Three-spin clusters in a Heisenberg magnet on a graph of seven sites and seven bonds

Site i has spin sᵢ and spin vector Sᵢ (ħ = 1). Enclose the lowest eigenvalue E₀ of
  (a) H = 2S₁·S₂ + 2S₁·S₃ + S₂·S₄ + S₃·S₅ + S₄·S₆ + S₅·S₆ + 4S₆·S₇, with all spins 1/2
  (b) H = 3S₁·S₂ + 3S₁·S₃ + 5S₂·S₄ + 5S₃·S₅ + 3S₄·S₆ + 3S₅·S₆ + 5S₆·S₇, with all spins 1/2
  (c) H = S₁·S₂ + S₁·S₃ + 3S₂·S₄ + 3S₃·S₅ + S₄·S₆ + S₅·S₆ + 3S₆·S₇, with all spins 1/2

Bounds are rounded outwards (lower ones down, upper ones up). Percentages come from the rounded numbers as printed.

(a) Giving each term its own lowest eigenvalue, E₀ ≥ −9. On the doublets of three spins ½, the swaps 2Sᵢ·Sⱼ + ½ act as reflections in mirrors 60° apart. So a cluster with couplings u, v, w has the levels −(u + v + w)/4 ± R/2, with R² = u² + v² + w² − uv − uw − vw, and a quartet at (u + v + w)/4. Split H into these parts:
  S₁·S₂ + S₁·S₃ has R² = 1 + 1 − 1 = 1, minimum −1
  S₁·S₂ + S₂·S₄ has R² = 1, minimum −1
  S₁·S₃ + S₃·S₅ has R² = 1, minimum −1
  S₄·S₆ + 2S₆·S₇ has R² = 1 + 4 − 2 = 3, minimum −3/4 − √3/2
  S₅·S₆ + 2S₆·S₇ has R² = 3, minimum −3/4 − √3/2
The shared terms add up: 1 + 1 = 2 for S₁·S₂, S₁·S₃; 2 + 2 = 4 for S₆·S₇. So E₀ ≥ −9/2 − √3 ≥ −6.2321.

For an upper bound, take 3a + 3b − c, where a = (1,2)(3,5)(6,7), b = (1,3)(2,4)(6,7), c = (2,5)(3,4)(6,7) are products of singlets (↑↓ − ↓↑)/√2, with the free spin up. Between two of them, Sᵢ·Sⱼ is −3/4 or 3/4 times the overlap if their bonds link i to j in an odd or even number of steps, and otherwise 0. So
  ⟨a|H|a⟩ = (3/4)(−2 − 1 − 4) = −21/4
  ⟨a|b⟩ = 1/4, ⟨a|H|b⟩ = (3/16)(−2 − 2 − 1 − 1 − 4) = −15/8
  ⟨a|c⟩ = −1/4, ⟨a|H|c⟩ = (−3/16)(−2 − 2 − 1 − 1 − 4) = 15/8
  ⟨b|H|b⟩ = (3/4)(−2 − 1 − 4) = −21/4
  ⟨b|c⟩ = −1/4, ⟨b|H|c⟩ = (−3/16)(−2 − 2 − 1 − 1 − 4) = 15/8
  ⟨c|H|c⟩ = (3/4)(−4) = −3
and ⟨H⟩ = [9·(−21/4) + 18·(−15/8) − 6·(15/8) + 9·(−21/4) − 6·(15/8) − 3]/[9 + 18·(1/4) − 6·(−1/4) + 9 − 6·(−1/4) + 1] = −615/106 ≤ −5.8018.

Hence −6.2321 ≤ E₀ ≤ −5.8018, a gap of 7.4% of the trial energy's depth below the spectrum's mean (at 0). Numerically (uncertified) E₀ ≈ −5.9224, so the lower bound has 72% of the slack.

(b) Term by term, E₀ ≥ −81/4. Split H into these parts:
  3S₁·S₂ + 4S₂·S₄ has R² = 9 + 16 − 12 = 13, minimum −7/4 − √13/2
  3S₁·S₃ + 3S₃·S₅ has R² = 9 + 9 − 9 = 9, minimum −3
  S₂·S₄ + (3/4)S₄·S₆ has R² = 1 + 9/16 − 3/4 = 13/16, minimum −7/16 − √13/8
  2S₃·S₅ + (3/2)S₅·S₆ has R² = 4 + 9/4 − 3 = 13/4, minimum −7/8 − √13/4
  (9/4)S₄·S₆ + 3S₆·S₇ has R² = 81/16 + 9 − 27/4 = 117/16, minimum −21/16 − 3√13/8
  (3/2)S₅·S₆ + 2S₆·S₇ has R² = 9/4 + 4 − 3 = 13/4, minimum −7/8 − √13/4
Here 4 + 1 = 5 for S₂·S₄; 3 + 2 = 5 for S₃·S₅, S₆·S₇; 3/4 + 9/4 = 3 for S₄·S₆; 3/2 + 3/2 = 3 for S₅·S₆. So E₀ ≥ −33/4 − 3√13/2 ≥ −13.6584.

For an upper bound, take −2a + 5b − 3c + 2d, where a = (1,2)(3,5)(6,7), b = (2,4)(3,5)(6,7), c = (1,3)(2,4)(6,7), d = (1,2)(3,5)(4,6). So
  ⟨a|H|a⟩ = (3/4)(−3 − 5 − 5) = −39/4
  ⟨a|b⟩ = −1/2, ⟨a|H|b⟩ = (−3/8)(−3 − 5 − 5 − 5) = 27/4
  ⟨a|c⟩ = 1/4, ⟨a|H|c⟩ = (3/16)(−3 − 3 − 5 − 5 − 5) = −63/16
  ⟨a|d⟩ = −1/2, ⟨a|H|d⟩ = (−3/8)(−3 − 5 − 3 − 5) = 6
  ⟨b|H|b⟩ = (3/4)(−5 − 5 − 5) = −45/4
  ⟨b|c⟩ = −1/2, ⟨b|H|c⟩ = (−3/8)(−3 − 5 − 5 − 5) = 27/4
  ⟨b|d⟩ = 1/4, ⟨b|H|d⟩ = (3/16)(−3 − 5 − 5 − 3 − 5) = −63/16
  ⟨c|H|c⟩ = (3/4)(−3 − 5 − 5) = −39/4
  ⟨c|d⟩ = −1/8, ⟨c|H|d⟩ = (−3/32)(−3 − 3 − 5 − 5 − 3 − 3 − 5) = 81/32
  ⟨d|H|d⟩ = (3/4)(−3 − 5 − 3) = −33/4
and ⟨H⟩ = [4·(−39/4) − 20·(27/4) + 12·(−63/16) − 8·6 + 25·(−45/4) − 30·(27/4) + 20·(−63/16) + 9·(−39/4) − 12·(81/32) + 4·(−33/4)]/[4 − 20·(−1/2) + 12·(1/4) − 8·(−1/2) + 25 − 30·(−1/2) + 20·(1/4) + 9 − 12·(−1/8) + 4] = −7863/644 ≤ −12.2096.

Hence −13.6584 ≤ E₀ ≤ −12.2096, a gap of 12% of the trial energy's depth below the spectrum's mean (at 0). Numerically E₀ ≈ −12.5826, so the lower bound has 74% of the slack.

(c) Term by term, E₀ ≥ −39/4. Split H into these parts:
  S₁·S₂ + 3S₂·S₄ has R² = 1 + 9 − 3 = 7, minimum −1 − √7/2
  S₁·S₃ + 2S₃·S₅ has R² = 1 + 4 − 2 = 3, minimum −3/4 − √3/2
  S₃·S₅ + (1/2)S₅·S₆ has R² = 1 + 1/4 − 1/2 = 3/4, minimum −3/8 − √3/4
  S₄·S₆ + 2S₆·S₇ has R² = 3, minimum −3/4 − √3/2
  (1/2)S₅·S₆ + S₆·S₇ has R² = 1/4 + 1 − 1/2 = 3/4, minimum −3/8 − √3/4
Here 2 + 1 = 3 for S₃·S₅, S₆·S₇; 1/2 + 1/2 = 1 for S₅·S₆. So E₀ ≥ −13/4 − 3√3/2 − √7/2 ≥ −7.1710.

For an upper bound, take −a + 4b, where a = (1,2)(3,5)(6,7), b = (2,4)(3,5)(6,7). So
  ⟨a|H|a⟩ = (3/4)(−1 − 3 − 3) = −21/4
  ⟨a|b⟩ = −1/2, ⟨a|H|b⟩ = (−3/8)(−1 − 3 − 3 − 3) = 15/4
  ⟨b|H|b⟩ = (3/4)(−3 − 3 − 3) = −27/4
and ⟨H⟩ = [−21/4 − 8·(15/4) + 16·(−27/4)]/[1 − 8·(−1/2) + 16] = −191/28 ≤ −6.8214.

Hence −7.1710 ≤ E₀ ≤ −6.8214, a gap of 5.1% of the trial energy's depth below the spectrum's mean (at 0). Numerically E₀ ≈ −6.9685, so the lower bound has 58% of the slack.